Casimir bounds for Ni₆Mn₃ as a polyhedron of 10 triangles and 2 quadrilaterals

Sites 1, 2, 4, 5, 7, 8 are Ni²⁺ (s = 1); sites 3, 6, 9 are Mn²⁺ (s = 5/2). H = Σ J Sᵢ·Sⱼ over 19 bonds (model values, cm⁻¹):
J = 8 on the path 1–2–…–9, 1–3, 1–6, 1–7, 2–4, 2–9, 3–5, 4–9, 5–8, 6–8, 7–9
J = 4 on 3–6
Bound E₀, the lowest of its 157,464 energies, by splitting H into solvable pieces.

Bounds are rounded outwards (lower ones down, upper ones up). Gaps, the slack and its shares come from the printed numbers.

If H is a sum of pieces, E₀ is at least the sum of their lowest eigenvalues. S(A) sums the spins on the sites A, so S(A)² = Σ s(s+1) + 2Σ Sᵢ·Sⱼ. Two such spins of sizes a and b, coupled to c (written a ⊗ b → c), have S(A)·S(B) = [c(c+1) − a(a+1) − b(b+1)]/2. Images are under the 4 symmetries generated by (1 5)(2 4)(7 8) and (2 7)(3 6)(4 8).

Minimizing each bond, E₀ ≥ −6×8×1×(1 + 1) − 12×8×1×(5/2 + 1) − 4×(5/2)×(5/2 + 1) = −467. That would need S₃·S(1,2,4,5,6) = −4×3.5 − 8.75 = −22.75, below its minimum −18.75.

A star is a site with some of its neighbours. A linear program shares the couplings among stars:
  2 S₃·S(1,2,4,5,6) ≥ −2×(5/2)×(13/2 + 1) = −37.5; likewise S₆·S(1,3,5,7,8)
  6 S₁·S(2,3,6,7) ≥ −6×1×(7 + 1) = −48; likewise S₅·S(3,4,6,8)
  2 S₉·S(2,4,7,8) ≥ −2×(5/2)×(4 + 1) = −25
  2 S₂·S(1,3,9) ≥ −2×1×(6 + 1) = −14; likewise S₄·S(3,5,9), S₇·S(1,6,9) and S₈·S(5,6,9)
  4 S₂·S(3,4,9) ≥ −4×1×(6 + 1) = −28; likewise S₄·S(2,3,9), S₇·S(6,8,9) and S₈·S(6,7,9)
Pairs in several pieces get their full J: 6 + 2 = 8 on 1–2, 1–3; 4 + 2×2 = 8 on 2–3, 2–9; 2×4 = 8 on 2–4; 2×2 = 4 on 3–6 (and pairs equivalent by symmetry). So E₀ ≥ −2×37.5 − 2×48 − 25 − 4×14 − 4×28 = −364. No weights do better: ⟨Sᵢ·Sⱼ⟩ = −1 on 1–2, 1–7, 2–4, 4–5, 5–8, 7–8; −3 on 1–3, 1–6, 3–5, 5–6; −2.875 on 2–3, 3–4, 6–7, 6–8; −3.125 on 2–9, 4–9, 7–9, 8–9; −7 on 3–6 obeys all such inequalities at this energy. But it makes S(1,3,6)² = 19.5 + 2×(−2×3 − 7) = −6.5, below its minimum 0.

Adding triangles:
  S₂·S(1,3,9) ≥ −1×(6 + 1) = −7; likewise S₄·S(3,5,9), S₇·S(1,6,9) and S₈·S(5,6,9)
  S₁·S(2,7) ≥ −1×(2 + 1) = −3; likewise S₅·S(4,8)
  3 S(1,2,3)² ≥ 3×(1/2)×(3/2) = 2.25; likewise S(1,6,7)², S(3,4,5)² and S(5,6,8)²
  S(1,3,6)² ≥ 0; likewise S(3,5,6)²
  0.5 S(2,3,4)² ≥ 0.5×(1/2)×(3/2) = 0.375; likewise S(6,7,8)²
  3.5 S(2,4,9)² ≥ 3.5×(1/2)×(3/2) = 2.625; likewise S(7,8,9)²
Pairs in several pieces get their full J: 6 + 2×1 = 8 on 1–2, 2–3; 6 + 2 = 8 on 1–3; 7 + 1 = 8 on 2–4, 2–9; 2×2 = 4 on 3–6 (and pairs equivalent by symmetry). Subtract the squares' s(s+1) terms, 42×2 + 24×8.75 = 294. So E₀ ≥ −4×7 − 2×3 + 4×2.25 + 2×0.375 + 2×2.625 − 294 = −313. Bicliques such as S(1,3)·S(2,6) gain nothing.

S(A)², S(B)² and S(A)·S(B) commute, so mixed pieces are solvable too, bonded or not:
  −(1/5) S(1,3)·S(7,8,9) + (3/40) S(1,3)² + (1/10) S(7,8,9)² is least at 3/2 ⊗ 3/2 → 3: −(1/5)×(9/4) + (3/40)×(15/4) + (1/10)×(15/4) = 33/160 [4 images]
  (17/4) S₂·S(1,3,4,9) + (11/20) S(1,3,4,9)² is least at 1 ⊗ 3 → 2: (17/4)×(−4) + (11/20)×12 = −52/5 [4 images]
  −(29/10) S₉·S(1,3,5,6) + (6/5) S(1,3,5,6)² is least at 5/2 ⊗ 3 → 11/2: −(29/10)×(15/2) + (6/5)×12 = −147/20
  (19/10) S₁·S(2,3,6) + (1/5) S(2,3,6)² is least at 1 ⊗ 4 → 3: (19/10)×(−5) + (1/5)×20 = −11/2 [4 images]
  −(9/10) S(1,2)·S(4,5) − (1/10) S(1,2)² − (1/10) S(4,5)² is least at 2 ⊗ 2 → 4: −(9/10)×4 − (1/10)×6 − (1/10)×6 = −24/5 [2 images]
  (9/4) S₂·S(1,3,9) + (11/40) S(1,3,9)² is least at 1 ⊗ 4 → 3: (9/4)×(−5) + (11/40)×20 = −23/4 [4 images]
  −(3/5) S₁·S₅ ≥ −(3/5)×1×1 = −3/5
Pairs in several pieces get their full J: 17/4 + 9/4 + 19/10 − 2×1/5 = 8 on 1–2; 12/5 + 2×19/10 + 11/10 + 11/20 + 3/20 = 8 on 1–3; 11/10 − 1/5 − 9/10 = 0 on 1–4; 12/5 − 3/5 − 2×9/10 = 0 on 1–5; 2×11/10 + 2×11/20 − 2×1/5 − 29/10 = 0 on 1–9, 3–9; 17/4 + 9/4 + 11/10 + 2/5 = 8 on 2–3; 2×17/4 + 2×1/5 − 9/10 = 8 on 2–4; 2/5 − 2×1/5 = 0 on 2–6; 17/4 + 9/4 + 11/10 + 2×1/5 = 8 on 2–9; 12/5 + 4×2/5 = 4 on 3–6 (and pairs equivalent by symmetry). Subtract the squares' s(s+1) terms, 9×2 + (113/10)×(35/4) = 935/8. So E₀ ≥ 4×33/160 − 4×52/5 − 147/20 − 4×11/2 − 2×24/5 − 4×23/4 − 3/5 − 935/8 = −1101/5.

Any state's mean energy bounds E₀ from above. A collinear state with 3, 6, 9 down frustrates 1–2, 1–7, 2–4, 3–6, 4–5, 5–8, 7–8 and gives −12×20 + 6×8 + 25 = −167. In a coupled state Sᵢ acts as gᵢS(A) (projection theorem), with g = 1 at first. Joining A to B adds the energy K times the product S(A)·S(B), where K = Σ J gᵢgⱼ over the bonds between them:
  Align S(1,2,4,5) to 4: g = 1/4, inner bonds 3×8×1 = 24.
  Align S(6,9) to 5: g = 1/2.
  Align S(7,8) to 2: g = 1/2, inner bonds 8×1 = 8.
  S(6,9) with S(7,8), 5 ⊗ 2 → 3: product (12 − 30 − 6)/2 = −12, K = 4×8×(1/2)×(1/2) = 8, energy −96; g scales by (30 − 12)/12 = 3/2 and −1/2.
  S₃ with S(6,7,8,9), 5/2 ⊗ 3 → 11/2: product (35.75 − 8.75 − 12)/2 = 7.5, K = 4×(3/4) = 3, energy 22.5; g scales by (8.75 + 7.5)/35.75 = 5/11 and 6/11.
  S(1,2,4,5) with S(3,6,7,8,9), 4 ⊗ 11/2 → 3/2: product (3.75 − 20 − 35.75)/2 = −26, K = 4×8×(1/4)×(5/11) + 4×8×(1/4)×(9/22) + 2×8×(−3/22)×(1/4) = 70/11, energy −1820/11.
So E₀ ≤ 24 + 8 − 96 + 22.5 − 1820/11 = −4553/22, with S = 3/2.

method | certified E₀ | relative gap to −215.31
19 bonds | ≥ −467.00 | 117%
+ 129 stars | ≥ −364.00 | 69%
+ 10 triangles | ≥ −313.00 | 45%
+ 13 bicliques | ≥ −313.00 | 45%
20 pieces as above | ≥ −220.20 | 2.3%
best mixed pieces found (0.2 s) | ≥ −218.57 | 1.5%
SDP, ⟨O†O⟩ ≥ 0 for O linear in the spins (13 moments, <0.1 s) | ≥ −270.60 | 26%
SDP, O quadratic (204 moments, 0.2 s) | ≥ −216.65 | 0.62%
collinear | ≤ −167.00 | 22%
coupled | ≤ −206.95 | 3.9%
matrix-product state (75 multiplets kept, S = 3/2, 1 s) | ≤ −215.31 | 0

Uncertified ⟨Sᵢ·Sⱼ⟩, averaged over images, in the matrix-product state (coupled state in brackets): 0.81 (0.94) on 1–2, −2.88 (−2.81) on 1–3, −2.93 (−2.98) on 2–3, 1.00 (1.00) on 2–4, −2.87 (−2.83) on 2–9, 5.12 (5.63) on 3–6. The last split's slack, −215.31 + 220.2 = 4.89, divides among its pieces by how far their means in that state (from unrounded correlations) exceed their minima:
piece | mean | minimum | share with images
4.25 S₂·S(1,3,4,9) + 0.55 S(1,3,4,9)² | −10.037 | −10.4 | 30%
−0.9 S(1,2)·S(4,5) − 0.1 S(1,2)² − 0.1 S(4,5)² | −4.39 | −4.8 | 17%
−0.2 S(1,3)·S(7,8,9) + 0.075 S(1,3)² + 0.1 S(7,8,9)² | 0.404 | 33/160 | 16%
2.25 S₂·S(1,3,9) + 0.275 S(1,3,9)² | −5.573 | −5.75 | 14%
1.9 S₁·S(2,3,6) + 0.2 S(2,3,6)² | −5.33 | −5.5 | 14%
−2.9 S₉·S(1,3,5,6) + 1.2 S(1,3,5,6)² | −6.93 | −7.35 | 9%
−0.6 S₁·S₅ | −0.5996 | −0.6 | <0.5%